Gap of a frustration-free condensate with 3 modes

N bosons with annihilators a, b, c have the Hamiltonian H/N, where H = 2B₁†B₁ + 3B₂†B₂ + 2B₃†B₃ + 3B₄†B₄ + 2B₅†B₅ and
B₁ = a² − c²
B₂ = ab − bc
B₃ = ac − b²
B₄ = ac − bc
B₅ = b² − bc
Bound the least nonzero level Δ as N → ∞.

All bounds are rounded outwards (lower ones down, upper ones up). The percentage width comes from the printed bounds.

H is a sum of positive terms hᵢⱼ, one for each pair of particles. On monomials in the creation operators it acts by differentiation, and is an integer matrix. Two particles: H = [[4,−4], [−4,4]] on a²,c²; H = [[3,0,0,−3], [0,5,−4,−3], [0,−2,8,−2], [−3,−3,−4,8]] on ab,ac,b²,bc. So a pair term has norm at most 11.479.

Upper bounds. A condensate φ on which every B vanishes has zero energy. Move one boson to an eigenvector of the weighted sum of ∇B∇Bᵀ/|φ|². That state is an eigenstate of H/N up to an error of order 1/√N, so each nonzero eigenvalue x is at least Δ. For example, by amplitudes a:b:c,
1:1:1 has [[16,−7,−9], [−7,13,−6], [−9,−6,15]]/3, x(3x² − 44x + 159) = 0, so Δ ≤ (22 − √7)/3 ≤ 6.4515.

Lower bounds. H² sums products of pair terms that coincide (≥ 0), share one particle (T) or are disjoint (R ≥ 0). If T + tR ≥ κH for n particles and some fixed t, averaging over the n-subsets of N particles gives T + tR(n − 3)/(N − 3) ≥ κH(N − 2)/(n − 2). For large N the left side is at most H², so Δ ≥ κ/(n − 2). For n = 3, κ is the least generalized eigenvalue away from the zero mode. On the class of connected states on which H acts:
a³,a²b,a²c,ab²,abc,ac²,b³,b²c,bc²,c³: H = [[12,0,0,0,0,−4,0,0,0,0], [0,10,0,0,−3,0,0,0,−4,0], [0,0,14,−4,−3,0,0,0,0,−12], [0,0,−4,14,−2,0,0,−6,0,0], [0,−6,−6,−4,16,0,−12,−6,−6,0], [−12,0,0,0,0,14,0,−4,−6,0], [0,0,0,0,−2,0,24,−4,0,0], [0,0,0,−6,−3,−4,−12,24,−4,0], [0,−4,0,0,−3,−6,0,−4,20,0], [0,0,−4,0,0,0,0,0,0,12]], T = [[96,0,0,0,0,−72,0,16,24,0], [0,66,0,0,−33,24,36,34,−70,0], [0,0,162,−60,−51,0,36,42,18,−216], [0,0,−60,140,−13,24,60,−150,36,48], [0,−66,−102,−26,210,42,−288,−94,−102,72], [−216,24,0,24,21,180,48,−88,−126,0], [0,12,12,20,−48,16,408,−128,28,0], [48,34,42,−150,−47,−88,−384,450,−82,0], [72,−70,18,36,−51,−126,84,−82,274,0], [0,0,−72,16,12,0,0,0,0,96]], κ = −2.910
That proves nothing.

Lower bounds on Δ as n grows. Knabe's version uses only the n-particle gap ε and the pair term's norm, and the other columns are κ/(n − 2):
n | largest matrix | gap ε of H ≥ | Knabe (ε − 11.479)/(n − 2) | t = 0 | t = 1 | t = 100 | seconds
3 | 10 | 4.686 | none | fails (≈ −2.9) | fails (≈ −2.9) | fails (≈ −2.9) | 0.02
4 | 15 | 10.83 | none | fails (≈ −0.88) | 1.60 | 5.06 | 0.03
5 | 21 | 19.43 | 2.65 | 1.17 | 3.95 | 6.420 | 0.03
7 | 36 | 35.73 | 4.8502 | 2.41 | 5.31 | 6.436 | 0.03
10 | 66 | 55.35 | 5.48 | 3.14 | 5.76 | 6.4429 | 0.05
15 | 136 | 87.76 | 5.86 | 3.63 | 6.03 | 6.4465 | 0.08
25 | 351 | 152.3 | 6.12 | 3.98 | 6.21 | 6.4487 | 0.6

So 6.4487 ≤ Δ ≤ 6.4515, a width of 0.043% of the upper bound. A worst state (uncertified) at n = 25, t = 100 has mean composition 32:35:33%, against 33:33:33% (100% in all before rounding) for the best condensate above.